Moment hierarchy for the spin-1/2 XY model on the bilayer star lattice, J = (1, 1, 1)

Spins 1/2 with Pauli matrices X, Y, Z sit on the infinite bilayer star lattice. Its 2D cell has twelve sites (A1 to A12), and A5(0,−1) is A5 shifted by (0,−1) cells. Each cell's 24 bonds form three symmetry classes:
class 1, J₁ = 1: A1–A3, A1–A12, A2–A7, A2–A9, A3–A12, A4–A5, A4–A8, A5–A8, A6–A10, A6–A11, A7–A9, A10–A11 (in a layer, making triangles)
class 2, J₂ = 1: A1–A5(0,−1), A2–A6(0,−1), A3–A4, A7–A11(−1,0), A8–A12(1,0), A9–A10 (in a layer, making dimers)
class 3, J₃ = 1: A1–A2, A3–A9, A4–A10, A5–A6, A7–A12, A8–A11 (rungs, making dimers)
H = Σ J (XᵢXⱼ + YᵢYⱼ) counts each bond once. Bound the ground-state energy per site, e.

Bounds and proved ranges are rounded outwards (lower ends down, upper ends up). Gaps and percentages come from the printed numbers.

Let t₁, t₂, t₃ be the means of ⟨XX + YY⟩ over each class. Then e = t₁ + 0.5 t₂ + 0.5 t₃. Averaged over spin rotations about z, a bond has ⟨XX⟩ = ⟨YY⟩ = t/2. Squares give a first bound. Products are symmetrized, so that anticommuting strings cancel, and a string outside H is bounded by ±1.
Call A1 site 0 and A3, A12, A5(0,−1), A2 sites 1 to 4, with T₁ = X₀X₁+X₀X₂+Y₀Y₁+Y₀Y₂, T₂ = X₀X₃+Y₀Y₃ and T₃ = X₀X₄+Y₀Y₄. For V = 5.62 + 0.92 T₁ + T₂ + T₃,
  0 ≤ V² = 31.5844 + 10.3408 T₁ + 11.24 T₂ + 11.24 T₃ + 0.8464 T₁² + 1.84 T₁T₂ + 1.84 T₁T₃ + T₂² + 2T₂T₃ + T₃².
On average T₁ = 2t₁, T₂ = t₂, T₃ = t₃, T₁² ≤ 8 + 2t₁, T₁T₂ ≤ 4, T₁T₃ ≤ 4, T₂² ≤ 4, T₂T₃ ≤ 2 and T₃² ≤ 4, so 22.3744 t₁ + 11.24 t₂ + 11.24 t₃ ≥ −65.0756.
Multiplying by 0.04448 gives e ≥ −2.89457 + R, with the remainder R = 0.00479 t₁ + 0.00005 t₂ + 0.00005 t₃ (rounded away from zero). Since t₁ ≥ −2, t₂ ≥ −2 and t₃ ≥ −2, R ≥ −0.00978. So e ≥ −2.9044.

Any state bounds e from above. These repeat a unit along the given cell vectors, perhaps with commuting or disjoint gates on top, so that interval arithmetic can evaluate them on the infinite lattice.
optimized unit | repeated by | e ≤
twelve unentangled spins | (1,0) (0,1) | −1.5 + 10⁻⁶
twelve spins with 24 commuting gates exp(−iθSᶻSᶻ), one a bond, in local axes | (1,0) (0,1) | −1.6432
one 12-site cluster | (1,0) (0,1) | −1.6462
two 12-site clusters joined by four 4-site gates | (1,0) (1,−2) | −1.7059

The matrix ⟨P†Q⟩ over any list of operators is positive semidefinite in every state. A ground state averaged over symmetries keeps its energy, so entries can be equated under translations and 24 point operations, and many vanish or coincide by spin symmetries and time reversal. Optimizing over the remaining entries, or moments, is a semidefinite program, whose dual certificate is verified in interval arithmetic. The list is centred on A1, with 1 included, and reach is the sum of an operator's sites' distances from the centre, in bonds. For example, with A1, A3, A5(0,−1), A2 as sites 0 to 3, the matrix's real part includes
P \ Q | X₀ | X₁ | X₂ | iZ₀Y₂ | iZ₀Y₃
X₀ | 1 | (1/2)t₁ | (1/2)t₂ | (1/2)t₂ | (1/2)t₃
X₁ | (1/2)t₁ | 1 | ⟨X₁X₂⟩ | 0 | 0
X₂ | (1/2)t₂ | ⟨X₁X₂⟩ | 1 | −⟨Z₀Z₂⟩ | 0
iZ₀Y₂ | (1/2)t₂ | 0 | −⟨Z₀Z₂⟩ | 1 | ⟨Y₂Y₃⟩
iZ₀Y₃ | (1/2)t₃ | 0 | 0 | ⟨Y₂Y₃⟩ | 1

rung | operators added (how many) | moments | e ≥ | relative gap to −1.7059 | uncertified t₁, t₂, t₃ | seconds
1 | X, Y, Z to reach 1 (15); H's own bond strings to reach 1 (8) | 12 | −2.1950 | 29% | −0.78, −1.41, −1.41 | <0.1
2 | X, Y, Z to reach 3 (66); H's own bond strings to reach 6 (68) | 206 | −2.0702 | 21% | −0.67, −1.42, −1.39 | <0.1
3 | other Pauli strings on bonds to reach 4 (119) | 446 | −1.8664 | 9.4% | −0.57, −1.29, −1.32 | 0.2
4 | products of spins two steps apart to reach 3 (144) | 1097 | −1.8437 | 8.1% | −0.55, −1.29, −1.30 | 1
5 | three-spin products to reach 2 (162) | 1218 | −1.8150 | 6.4% | −0.53, −1.26, −1.31 | 2
6 | H's own bond strings to reach 8 (116); other Pauli strings on bonds to reach 6 (238); three-spin products to reach 4 (621) | 4175 | −1.7944 | 5.2% | −0.52, −1.24, −1.31 | 26
Three-spin products live on connected triples.

Starting from rung 5's −1.8150, each group of operators is either dropped or extended by one shell, and the extensions' gains were used to choose rung 6:
operators | e ≥ if dropped | next reach (how many) | moments | e ≥ if extended
X, Y, Z | −1.8253 | 4 (108) | 1678 | −1.8127
H's own bond strings | −1.8177 | 7 (108) | 1523 | −1.8130
other Pauli strings on bonds | −1.8267 | 5 (217) | 1753 | −1.8092
products of spins two steps apart | −1.8264 | 4 (324) | 2220 | −1.8072
three-spin products | −1.8437 | 3 (432) | 1471 | −1.8045
Dropping three-spin products costs most, 0.0287 or 26% of that rung's gap. Of the extensions that were run, that of three-spin products gains most, 0.0105 or 9.6% of that rung's gap. Adding other Pauli strings on bonds gained 0.2038 at first, but only 0.0117 of that is lost by dropping them now.

Rung 6 raises the −2.9044 worked out above to −1.7944, with a separate certificate that isn't printed. So −1.7944 ≤ e ≤ −1.7059, which is 0.2059 to 0.2944 below the unentangled state's −1.5. Diagonalizing 12 sites with periods (1,0) (0,1) gives an uncertified −1.8055, which the lower bound rules out for the infinite lattice. Minimizing and maximizing a mean under rung 5 and e ≤ −1.7059 bounds it too.
symmetry-averaged mean | rung 6, uncertified | best trial state | proved range
t₁ | −0.517 | −0.478 | −0.635 to −0.324
t₂ | −1.242 | −1.138 | −1.645 to −0.707
t₃ | −1.312 | −1.318 | −1.687 to −0.776
XX on A1–A7 (2 steps) | 0.226 | not run | 0.109 to 0.291
XX on A1–A6(0,−1) (2 steps) | 0.493 | not run | 0.276 to 0.666
XX on A1–A10 (3 steps) | −0.206 | not run | −0.332 to −0.005
XX on A1–A8 (3 steps) | −0.109 | not run | not run
XX on A1–A11 (4 steps) | 0.111 | not run | not run

At other values of J₃, rung 5 and a state with commuting gates, its repeating unit and angles chosen afresh for each row, give these bounds, beside the rung's uncertified means:
J₃ | e ≥ | e ≤ | relative gap | t₁ | t₂ | t₃ | XX on A1–A7
0.25 | −1.4153 | −1.2605 | 12% | −0.55 | −1.55 | −0.72 | 0.17
0.5 | −1.5237 | −1.3766 | 11% | −0.55 | −1.46 | −0.99 | 0.21
0.75 | −1.6595 | −1.5045 | 10% | −0.54 | −1.36 | −1.17 | 0.22
1.25 | −1.9851 | −1.7918 | 11% | −0.52 | −1.17 | −1.41 | 0.23
1.5 | −2.1663 | −1.9498 | 11% | −0.50 | −1.09 | −1.49 | 0.23
2 | −2.5554 | −2.2928 | 11% | −0.47 | −0.93 | −1.62 | 0.22